An angle-dependent inverse-square term in two dimensions

(a) In polar coordinates in two dimensions, let K = −∇² + 16r² + V(θ)/r² with V = 2 − (1/10) cos θ + (1/2) cos 2θ (ħ²/2m = 1). Decide whether K is bounded below, and if so enclose its lowest energy E₀.
(b) As in (a), with V = 2 − (1/2) cos θ + (1/2) cos 2θ.
(c) As in (a), with V = 2 − 2 cos θ + (1/2) cos 2θ.

Bounds are rounded outwards (lower ones down, upper ones up). Gaps and percentages come from the rounded numbers as printed.

(a) Let Λ be the lowest level of the angular operator H = −d²/dθ² + V. The radial problem has Λ/r², so by Hardy's inequality K is bounded below if Λ > 0, and not if Λ < 0. The ground state of H has no node, so work among states even in θ. With c = cos θ ∈ [−1, 1], V = c² − c/10 + 3/2.

For real W(θ), integrating ‖ψ′ + Wψ‖² by parts gives H = A†A + U, with A = d/dθ + W and U = V + W′ − W². As A†A ≥ 0, Λ ≥ inf U, and a number lies under U if the difference can be written with no negative term. With W = (bc + a) sin θ, U = b²c⁴ + 2abc³ + (a² − b² + 2b + 1)c² + (−2ab + a − 1/10)c − a² − b + 3/2, and inf U is largest near a = 0.0630 and b = −0.473. For W = (1/15 − c/2) sin θ,
  W′ = −c² + c/15 + 1/2 and W² = −c⁴/4 + c³/15 + 221c²/900 − c/15 + 1/225
  U = c⁴/4 − c³/15 − 221c²/900 + c/30 + 449/225
  U − 193/100 = c⁴/4 − c³/15 − 221c²/900 + c/30 + 59/900 = (1/4)(c² − 2c/15 − 1/2)² + 11/3600 ≥ 0
so Λ ≥ 193/100 = 1.93.

Take ψ = 1 + c/20 − c²/4, so that ψ′ = (c/2 − 1/20) sin θ. Averaging over the normalized measure, ⟨cⁿ⁺²⟩/⟨cⁿ⟩ = (n + 1)/(n + 2) and odd moments vanish, so ⟨c²⟩ = 1/2, ⟨c⁴⟩ = 3/8 and ⟨c⁶⟩ = 5/16. Then
  norm = ⟨c⁴/16 − c³/40 − 199c²/400 + c/10 + 1⟩ = 3/128 − 199/800 + 1 = 2479/3200
  kinetic = ⟨−c⁴/4 + c³/20 + 99c²/400 − c/20 + 1/400⟩ = −3/32 + 99/800 + 1/400 = 13/400
  potential = ⟨c⁶/16 − c⁵/32 − 321c⁴/800 + 449c³/4000 + 39c²/160 + c/20 + 3/2⟩ = 5/256 − 963/6400 + 39/320 + 3/2 = 4771/3200
and Λ ≤ (13/400 + 4771/3200)/(2479/3200) = 4875/2479 < 1.9666.

So K is bounded below. Its Friedrichs extension has E₀ = 8(1 + √Λ), which increases with Λ: E₀ ≥ 8(1 + √(193/100)) = 8 + 4√193/5 > 19.1139 and E₀ ≤ 8(1 + √(4875/2479)) < 19.2187.

So 19.1139 ≤ E₀ ≤ 19.2187, a gap of 0.55% of E₀ itself. Numerically (uncertified) E₀ ≈ 19.21578. On the same scale the lower bound misses it by 0.53%, and the upper by 0.015%.

(b) With c = cos θ ∈ [−1, 1], V = c² − c/2 + 3/2.

With W = (bc + a) sin θ, U = b²c⁴ + 2abc³ + (a² − b² + 2b + 1)c² + (−2ab + a − 1/2)c − a² − b + 3/2, and inf U is largest near a = 0.295 and b = −0.444. For W = (3/10 − 9c/20) sin θ,
  W′ = −9c²/10 + 3c/10 + 9/20 and W² = −81c⁴/400 + 27c³/100 + 9c²/80 − 27c/100 + 9/100
  U = 81c⁴/400 − 27c³/100 − c²/80 + 7c/100 + 93/50
  U − 46/25 = (81/400)(c² − 2c/3 − 1/4)² + (c + 1)(3/800 − c/800) + 23/6400 ≥ 0
so Λ ≥ 46/25 = 1.84.

Take ψ = 1 + c/3 − c²/6, so that ψ′ = (c/3 − 1/3) sin θ. Averaging over the normalized measure, ⟨cⁿ⁺²⟩/⟨cⁿ⟩ = (n + 1)/(n + 2) and odd moments vanish, so ⟨c²⟩ = 1/2, ⟨c⁴⟩ = 3/8 and ⟨c⁶⟩ = 5/16. Then
  norm = ⟨c⁴/36 − c³/9 − 2c²/9 + 2c/3 + 1⟩ = 1/96 − 1/9 + 1 = 259/288
  kinetic = ⟨−c⁴/9 + 2c³/9 − 2c/9 + 1/9⟩ = −1/24 + 1/9 = 5/72
  potential = ⟨c⁶/36 − c⁵/8 − c⁴/8 + 11c³/18 + c²/3 + c/2 + 3/2⟩ = 5/576 − 3/64 + 1/6 + 3/2 = 469/288
and Λ ≤ (5/72 + 469/288)/(259/288) = 489/259 < 1.8881.

So K is bounded below. Its Friedrichs extension has E₀ = 8(1 + √Λ), which increases with Λ: E₀ ≥ 8(1 + √(46/25)) = 8 + 8√46/5 > 18.8517 and E₀ ≤ 8(1 + √(489/259)) = 8 + 8√126651/259 < 18.9925.

So 18.8517 ≤ E₀ ≤ 18.9925, a gap of 0.74% of E₀ itself. Numerically (uncertified) E₀ ≈ 18.98969. On the same scale the lower bound misses it by 0.73%, and the upper by 0.015%.

(c) With c = cos θ ∈ [−1, 1], V = c² − 2c + 3/2.

With W = (bc + a) sin θ, U = b²c⁴ + 2abc³ + (a² − b² + 2b + 1)c² + (−2ab + a − 2)c − a² − b + 3/2, and inf U is largest near a = 0.927 and b = −0.411. For W = (23/25 − 2c/5) sin θ,
  W′ = −4c²/5 + 23c/25 + 2/5 and W² = −4c⁴/25 + 92c³/125 − 429c²/625 − 92c/125 + 529/625
  U = 4c⁴/25 − 92c³/125 + 554c²/625 − 43c/125 + 1317/1250
  U − 101/100 = (c − 3/10)²[(1 − c)(12/25 − 4c/25) + 1/625] + (4/625)(c + 1/5)² ≥ 0
so Λ ≥ 101/100 = 1.01.

Take ψ = 1 + c + c²/6, so that ψ′ = (−c/3 − 1) sin θ. Averaging over the normalized measure, ⟨cⁿ⁺²⟩/⟨cⁿ⟩ = (n + 1)/(n + 2) and odd moments vanish, so ⟨c²⟩ = 1/2, ⟨c⁴⟩ = 3/8 and ⟨c⁶⟩ = 5/16. Then
  norm = ⟨c⁴/36 + c³/3 + 4c²/3 + 2c + 1⟩ = 1/96 + 2/3 + 1 = 161/96
  kinetic = ⟨−c⁴/9 − 2c³/3 − 8c²/9 + 2c/3 + 1⟩ = −1/24 − 4/9 + 1 = 37/72
  potential = ⟨c⁶/36 + 5c⁵/18 + 17c⁴/24 − c³/6 − c² + c + 3/2⟩ = 5/576 + 17/64 − 1/2 + 3/2 = 367/288
and Λ ≤ (37/72 + 367/288)/(161/96) = 515/483 < 1.067.

So K is bounded below. Its Friedrichs extension has E₀ = 8(1 + √Λ), which increases with Λ: E₀ ≥ 8(1 + √(101/100)) = 8 + 4√101/5 > 16.039 and E₀ ≤ 8(1 + √(515/483)) = 8 + 8√248745/483 < 16.261.

So 16.039 ≤ E₀ ≤ 16.261, a gap of 1.4% of E₀ itself. Numerically (uncertified) E₀ ≈ 16.2539. On the same scale the lower bound misses it by 1.3%, and the upper by 0.044%.